Testing the harmonic approximation for a hindered plane rotor

(a) A plane rotor has H = −d²/dθ² + V with V = −(1/4) cos θ − 2 cos 3θ, on 2π-periodic functions and in units of its rotational constant. E₀ is its lowest energy. Let C be the estimate of E₀ from the harmonic approximation at the minimum of V. Prove or refute the claim E₀ ≥ C.
(b) As in (a), with V = −cos θ − 2 cos 3θ.
(c) As in (a), with V = −4 cos θ − 2 cos 3θ.

Bounds are rounded outwards (lower ones down, upper ones up), and in the proof C is rounded towards E₀. Gaps and percentages come from the rounded numbers as printed.

(a) The ground state has no node, so work among states even in θ. With c = cos θ ∈ [−1, 1], V = 23c/4 − 8c³.

V is least at θ = 0, where V ≈ −9/4 + (73/8)θ², a 1-dimensional oscillator. So C = −9/4 + √(73/8) = √146/4 − 9/4 > 0.77.

Take ψ = 1 + c/2, so that ψ′ = −(1/2) sin θ. Averaging over the normalized measure, ⟨cⁿ⁺²⟩/⟨cⁿ⟩ = (n + 1)/(n + 2) and odd moments vanish, so ⟨c²⟩ = 1/2 and ⟨c⁴⟩ = 3/8. Then
  norm = ⟨c²/4 + c + 1⟩ = 1/8 + 1 = 9/8
  kinetic = ⟨−c²/4 + 1/4⟩ = −1/8 + 1/4 = 1/8
  potential = ⟨−2c⁵ − 8c⁴ − 105c³/16 + 23c²/4 + 23c/4⟩ = −3 + 23/8 = −1/8
and E₀ ≤ (1/8 − 1/8)/(9/8) = 0. That is less than C, so the claim is false.

A valid lower bound. For real W(θ), integrating ‖ψ′ + Wψ‖² by parts gives H = A†A + U, with A = d/dθ + W and U = V + W′ − W². As A†A ≥ 0, E₀ ≥ inf U, and a number lies under U if the difference can be written with no negative term. With W = ac² sin θ, U = a²c⁶ − a²c⁴ + (3a − 8)c³ + (23/4 − 2a)c, and inf U is largest near a = 1.85. For W = (5c²/3) sin θ,
  W′ = 5c³ − 10c/3 and W² = 25c⁴/9 − 25c⁶/9
  U = 25c⁶/9 − 25c⁴/9 − 3c³ + 29c/12
  U + 7/6 = 25c⁶/9 − 25c⁴/9 − 3c³ + 29c/12 + 7/6 = (c + 3/5)²(1 − c)[(1 − c)[(25/9)(c + 2/5)² + 13/9] + 23/45] + (421c/1500 + 227/750) ≥ 0
so E₀ ≥ −7/6 > −1.17.

So −1.17 ≤ E₀ ≤ 0.00, a gap of 59% of the zero-point energy (2.00). Numerically (uncertified) E₀ ≈ −0.254. On the same scale the lower bound misses it by 46%, and the upper by 13%. C ≈ 0.771 lies above the numerical E₀ by 51% of that scale.

(b) With c = cos θ ∈ [−1, 1], V = 5c − 8c³.

V is least at θ = 0, where V ≈ −3 + (19/2)θ², a 1-dimensional oscillator. So C = −3 + √(19/2) = √38/2 − 3 > 0.08.

Take ψ = 1 + c, so that ψ′ = −sin θ. Averaging over the normalized measure, ⟨cⁿ⁺²⟩/⟨cⁿ⟩ = (n + 1)/(n + 2) and odd moments vanish, so ⟨c²⟩ = 1/2 and ⟨c⁴⟩ = 3/8. Then
  norm = ⟨c² + 2c + 1⟩ = 1/2 + 1 = 3/2
  kinetic = ⟨−c² + 1⟩ = −1/2 + 1 = 1/2
  potential = ⟨−8c⁵ − 16c⁴ − 3c³ + 10c² + 5c⟩ = −6 + 5 = −1
and E₀ ≤ (1/2 − 1)/(3/2) = −1/3 < −0.33. That is less than C, so the claim is false.

A valid lower bound. With W = (kc² + bc + a) sin θ, U = k²c⁶ + 2bkc⁵ + (2ak + b² − k²)c⁴ + (2ab − 2bk + 3k − 8)c³ + (a² − 2ak − b² + 2b)c² + (−2ab + a − 2k + 5)c − a² − b, and inf U is largest near a = 0.240, b = 0.337 and k = 1.65. For W = (5c²/3 + c/2 + 1/6) sin θ,
  W′ = 5c³ + c² − 19c/6 − 1/2 and W² = −25c⁶/9 − 5c⁵/3 + 71c⁴/36 + 3c³/2 + 7c²/9 + c/6 + 1/36
  U = 25c⁶/9 + 5c⁵/3 − 71c⁴/36 − 9c³/2 + 2c²/9 + 5c/3 − 19/36
  U + 1 = (c + 2/5)²[(25/9)(c² − c/10 − 7/10)² + (17/9)(c − 29/34)² + 8447/502146] + (19321/369225)(c − 217/278)² ≥ 0
so E₀ ≥ −1.

So −1.00 ≤ E₀ ≤ −0.33, a gap of 29% of the zero-point energy (2.32). Numerically (uncertified) E₀ ≈ −0.685. On the same scale the lower bound misses it by 14%, and the upper by 15%. C ≈ 0.082 lies above the numerical E₀ by 33% of that scale.

(c) With c = cos θ ∈ [−1, 1], V = 2c − 8c³.

V is least at θ = 0, where V ≈ −6 + 11θ², a 1-dimensional oscillator. So C = −6 + √11 > −2.684.

Take ψ = 1 + 5c + 5c², so that ψ′ = (−10c − 5) sin θ. Averaging over the normalized measure, ⟨cⁿ⁺²⟩/⟨cⁿ⟩ = (n + 1)/(n + 2) and odd moments vanish, so ⟨c²⟩ = 1/2, ⟨c⁴⟩ = 3/8 and ⟨c⁶⟩ = 5/16. Then
  norm = ⟨25c⁴ + 50c³ + 35c² + 10c + 1⟩ = 75/8 + 35/2 + 1 = 223/8
  kinetic = ⟨−100c⁴ − 100c³ + 75c² + 100c + 25⟩ = −75/2 + 75/2 + 25 = 25
  potential = ⟨−200c⁷ − 400c⁶ − 230c⁵ + 20c⁴ + 62c³ + 20c² + 2c⟩ = −125 + 15/2 + 10 = −215/2
and E₀ ≤ (25 − 215/2)/(223/8) = −660/223 < −2.959. That is less than C, so the claim is false.

A valid lower bound. With W = (bc + a) sin θ, U = b²c⁴ + (2ab − 8)c³ + (a² − b² + 2b)c² + (−2ab + a + 2)c − a² − b, and inf U is largest near a = 1.35 and b = 1.41. For W = (7c/5 + 27/20) sin θ,
  W′ = 14c²/5 + 27c/20 − 7/5 and W² = −49c⁴/25 − 189c³/50 + 11c²/80 + 189c/50 + 729/400
  U = 49c⁴/25 − 211c³/50 + 213c²/80 − 43c/100 − 1289/400
  U + 813/250 = (49/25)(c² − 211c/196 + 1/10)² + (1 − c)(6c/6125 + 11/1225) + 451/490000 ≥ 0
so E₀ ≥ −813/250 = −3.252.

So −3.252 ≤ E₀ ≤ −2.959, a gap of 11% of the zero-point energy (2.77). Numerically (uncertified) E₀ ≈ −3.2272. On the same scale the lower bound misses it by 0.90%, and the upper by 9.7%. C ≈ −2.6834 lies above the numerical E₀ by 20% of that scale.